Sums of squares for a spin-½ chain with XZX, YY and Z terms

Each site n ∈ ℤ has a spin ½, with Pauli matrices Xₙ, Yₙ, Zₙ, and

H = Σₙ [XₙZₙ₊₁Xₙ₊₂ − 1.5 YₙYₙ₊₁ − Zₙ].

Bound the ground-state energy per site, e, by writing H as a constant plus squares.

Bounds are rounded outwards (lower ones down, upper ones up), but values after ≈ are rounded to the nearest. Gaps come from the printed numbers.

Term by term, e ≥ −3.5. Anticommuting terms do better: (X₁Z₂X₃ − 1.5Y₃Y₄ − Z₃)² = 4.25, so e ≥ −√4.25 ≥ −2.062.

A square A†A has a nonnegative mean, and a Pauli string's lies in [−1, 1]. Write ≃ for equality once summed over translates.
A = 11 − 5Z₂ + 2iX₁Y₂ − 9Y₁Y₂ + 5X₂Z₃X₄ has A†A = 256 − 36Z₁ − 110Z₂ − 20X₁X₂ − 198Y₁Y₂ + 110X₂Z₃X₄ − 20X₁Z₂Z₃X₄ ≃ 256 − 146Z₁ − 20X₁X₂ − 198Y₁Y₂ + 110X₁Z₂X₃ − 20X₁Z₂Z₃X₄.
B = 11 − 5Z₄ − iX₁Y₂ + iX₂Y₃ − 8Y₄Y₅ + 6X₂Z₃X₄ has B†B = 248 − 110Z₄ + 12X₃X₄ − 176Y₄Y₅ + 132X₂Z₃X₄ + 12X₁Z₂Z₃X₄ ≃ 248 − 110Z₁ + 12X₁X₂ − 176Y₁Y₂ + 132X₁Z₂X₃ + 12X₁Z₂Z₃X₄.
The summand of H is then ≃ (1/330) A†A + (1/198) B†B − 1004/495 − (1/495) Z₁ − (1/90) Y₁Y₂, so e ≥ −1004/495 − 1/495 − 1/90 = −2021/990 ≈ −2.0414.

Matrix-product states of bond dimension χ give e ≤ −1.819 (χ = 2), −1.900 (χ = 4) and −1.908 (χ = 8 to 32). From its unrounded means, the best has ⟨A†A⟩ = 14 and ⟨B†B⟩ = 17. With their weights these contribute 0.042 + 0.086 = 0.128 to its excess of about 0.133 over −2021/990, and the leftover strings the rest. The best product state found has −1.667, which puts the correlation energy at about 0.241. Gaps to −1.908 below are fractions of that.

A semidefinite program finds the best squares built from all strings, of limited length, in a window of sites, with leftover terms of H bounded by their size:

most factors | most sites spanned | window | strings | e ≥ | gap | time
1 | 1 | 4 | 13 | −2.726 | 339% | 0.01 s
1 | 1 | 12 | 37 | −2.708 | 332% | 0.02 s
2 | 2 | 4 | 40 | −2.062 | 64% | 0.02 s
2 | 2 | 10 | 112 | −2.003 | 39% | 0.1 s
2 | 3 | 6 | 100 | −1.993 | 35% | 0.08 s
3 | 3 | 4 | 112 | −2.062 | 64% | 0.07 s
3 | 3 | 6 | 208 | −1.980 | 30% | 0.5 s
2 | 3 | 10 | 184 | −1.970 | 26% | 0.4 s
3 | 3 | 8 | 304 | −1.938 | 12% | 3 s
3 | 4 | 6 | 397 | −1.980 | 30% | 2 s

So −1.938 ≤ e ≤ −1.908. The lower bound comes from the row (3, 3, 8), by a separate certificate that is not printed. The row (2, 3, 10) falls from −1.970 to −1.978 when the squares may not use Xₙ anywhere, −1.977 without XₙXₙ₊₁, −1.976 without YₙYₙ₊₁, −1.976 without XₙYₙ₊₁, −1.976 without YₙXₙ₊₁, −1.976 without Zₙ, −1.972 without ZₙYₙ₊₁ and −1.972 without YₙZₙ₊₁. Other strings, which it uses no more than these, were not tested.

uncertified mean | best row's optimum | trial state
XₙZₙ₊₁Xₙ₊₂ | −0.452 | −0.419
YₙYₙ₊₁ | 0.707 | 0.678
Zₙ | 0.424 | 0.473
XₙXₙ₊₁ | −0.181 | −0.219
XₙZₙ₊₁Zₙ₊₂Xₙ₊₃ | −0.121 | −0.148